A particle in a hexomino

A B ·
C · ·
D E F

A to F are unit squares. Bound the lowest eigenvalue λ of the continuum −∇² in the lettered region, with ψ = 0 on its walls. How much does λ rise when one square is removed?

Bounds, including those on each rise, are rounded outwards (lower ones down, upper ones up). Gaps and rises come from the printed bounds.

Enlarging the region lowers λ, so the enclosing 3×3 box gives λ ≥ π²(1/9 + 1/9) ≥ 2.193. Rounding it into a disc of the same area 6 also lowers it (Faber–Krahn), so λ ≥ 2.4048²π/6 ≥ 3.028. Along a wall-to-wall chord of length ℓ, the kinetic energy is at least π²/ℓ² per unit probability. Summed over the axis-parallel chords through a point, 1/ℓ² is 1/9 + 1/9 = 2/9 in D; 1/9 + 1/4 = 13/36 in A; 1/9 + 1 = 10/9 in C, E and F; 1/4 + 1 = 5/4 in B. So λ ≥ 2π²/9 ≥ 2.193.

The inscribed 1×3 rectangle ACD gives λ ≤ 10π²/9 ≤ 10.97. A better trial state mixes the normalized ground states of three rectangles, each extended by zero: u₁ on ACD (1×3, level 10.97), u₂ on DEF (3×1, level 10.97) and u₃ on AB (2×1, level 12.34). Where they overlap, (∫uᵢuⱼ, ∫∇uᵢ·∇uⱼ) is (0.128, 0.282) for u₁u₂; (0.214, 0.767) for u₁u₃. These are rounded to the safe side, and ψ = 10u₁ + 7u₂ + 5u₃ has ∫ψ² ≥ 213.32 and ∫|∇ψ|² ≤ 2059.21, so λ ≤ 9.654.

Hersch's method gives each shared edge its own number p, and adds p∫ψ² over that edge to the energy on one side and −p∫ψ² on the other, which changes nothing in total. Each square then separates into intervals with these Robin coefficients at their ends (∞ at walls), and λ is at least the lowest square's level. The table gives each interval's two coefficients and its ground state, with rounded constants and coordinates measured within the square, and adds up the exact levels, each rounded down.

square | x ends: ground state | y ends: ground state | level ≥
A | (∞, 1.5): sin(2.17x) | (0.6, ∞): sin(1.88(1−y)) | 4.72 + 3.53 = 8.25
B | (−1.5, ∞): sinh(1.29(1−x)) | (∞, ∞): sin(πy) | −1.66 + 9.86 = 8.20
C | (∞, ∞): sin(πx) | (−0.8, −0.6): cosh(1.26(1−y) − 0.52) | 9.86 − 1.60 = 8.26
D | (∞, 1.3): sin(2.12x) | (∞, 0.8): sin(1.96y) | 4.49 + 3.83 = 8.32
E | (−1.3, 1.5): sinh(1.28(1−x) + 1.3) | (∞, ∞): sin(πy) | −1.66 + 9.86 = 8.20
F | (−1.5, ∞): sinh(1.29(1−x)) | (∞, ∞): sin(πy) | −1.66 + 9.86 = 8.20

Hence λ ≥ 8.20, set by B, E and F. Subdividing tightens this. Each row below uses the optimal p on its grid for the lower bound, and Rayleigh–Ritz with piecewise biquadratic functions for the upper one. Graded parts grow as 1:3:5:… from both ends.

parts per side | numbers p | functions | lower | upper | gap/upper | time
1 | 5 | 11 | 8.27 | 9.23 | 10% | 8 ms
2 equal | 34 | 69 | 8.48 | 9.08 | 6.6% | 10 ms
4 equal | 164 | 329 | 8.73 | 9.00 | 3.0% | 30 ms
8 equal | 712 | 1425 | 8.86 | 8.98 | 1.3% | 80 ms
8 graded | 712 | 1425 | 8.911 | 8.970 | 0.66% | 80 ms
16 graded | 2960 | 5921 | 8.950 | 8.968 | 0.20% | 0.3 s

The certificate's 8.20 closes 87% of the gap between Faber–Krahn's 3.028 and the upper bound 8.968.

Removing a square can only raise λ. The same method encloses the new level, here for five of the squares, favouring the well-occupied ones, beside the (uncertified) probability that each held before. Rises are measured from [8.950, 8.968].

removed | probability | lower | upper | rise
A, which cuts off B | 22% | 9.380 | 9.407 | 4.5% to 5.2%
C, which cuts off AB | 29% | 10.96 | 10.97 | 22% to 23%
D, which cuts off EF | 31% | 9.611 | 9.641 | 7.1% to 7.8%
E, which cuts off F | 12% | 9.380 | 9.407 | 4.5% to 5.2%
F | 1.0% | 9.014 | 9.044 | 0.51% to 1.1%